Temple and Schur bounds for Cu₄ as a triangle with a dangling site

All 4 sites are Cu²⁺ (s = 1/2). H = Σ J Sᵢ·Sⱼ over 4 bonds (model values, cm⁻¹):
J = 40 on 1–2
J = 24 on 2–3
J = 18 on 1–3
J = −12 on 3–4
Bound E(S), the lowest energy of total spin S, and find the ground state's spin.

Bounds are rounded outwards (lower ones down, upper ones up), and the terms of Schur's sum are rounded up. Errors and differences come from the printed numbers.

With S(…) summing spins, H is H₀ = 40 S₁·S₂ + 18 S(1,2)·S₃ plus V = 6 S₂·S₃ − 12 S₃·S₄. If S(1,2) and S(1,2,3) have spins a and b, H₀ has Kambe's levels ε = 11 a(a+1) + 9 b(b+1) − 36.75. Piece by piece,
  6 S₂·S₃ ≥ −6×(1/2)×(1/2 + 1) = −4.5
  −12 S₃·S₄ ≥ −12×(1/2)×(1/2) = −3
So V ≥ −4.5 − 3 = −7.5.

By Weyl, a sector's nth level is at least its nth ε − 7.5; ρ is this bound for n = 2. Its first Kambe state has ⟨H⟩ = η ≥ E, where each bond of V adds J × projection factors × the dot product of the groups it joins. V's squared elements w to other states follow from 6j symbols, and only nonzero ones are listed. Temple gives E ≥ η − Σw/(ρ − η) if η < ρ. The Schur complement gives E ≥ L if L < ρ and Σ w/(ε − 7.5 − L) ≤ η − L.

S = 1, 3 multiplets: (a, b) = (0, 1/2) at ε = −30, (1, 1/2) at −8, (1, 3/2) at 19.
  η = −30 + 0 − 12×(1/4) = −33, and ρ = −15.5.
  To (1, 1/2) at −8: w = 6²×3/16 = 6.75
  Temple: E ≥ −33 − 6.75/17.5 ≥ −33.386.
  Schur: L = −33.378 works, as 6.75/17.878 ≤ 0.37756 ≤ 0.378.

S = 0, 2 multiplets: (a, b) = (0, 1/2) at ε = −30, (1, 1/2) at −8.
  η = −30 + 0 − 12×(−3/4) = −21, and ρ = −15.5.
  To (1, 1/2) at −8: w = 6²×3/16 = 6.75
  Temple: E ≥ −21 − 6.75/5.5 ≥ −22.228.
  Schur: L = −22.034 works, as 6.75/6.534 ≤ 1.0331 ≤ 1.034.

Diagonalization certifies −33.2967 ≤ E(1) ≤ −33.2966. Errors from that upper end, relative to η − E ≈ −33 + 33.2966 = 0.2966, with Schur and Ritz keeping the lowest Kambe states exactly:
  Weyl: ≥ −37.5 (1417%)
  Temple: ≥ −33.386 (30%)
  1 state: ≥ −33.378 (27%), ≤ −33 (100%)
  2 states: ≥ −33.2989 (0.78%), ≤ −33.2898 (2.3%)
With the true second level, about −10.586, in place of ρ, Temple's formula would give −33 − 6.75/22.414 ≈ −33.3012, an error of 1.6%.

For other spins Weyl gives E(2) ≥ 11.5 from (1, 3/2). So S = 1 is lowest, by between −22.034 + 33.2966 = 11.2626 and −21 + 33.2967 = 12.2967 cm⁻¹.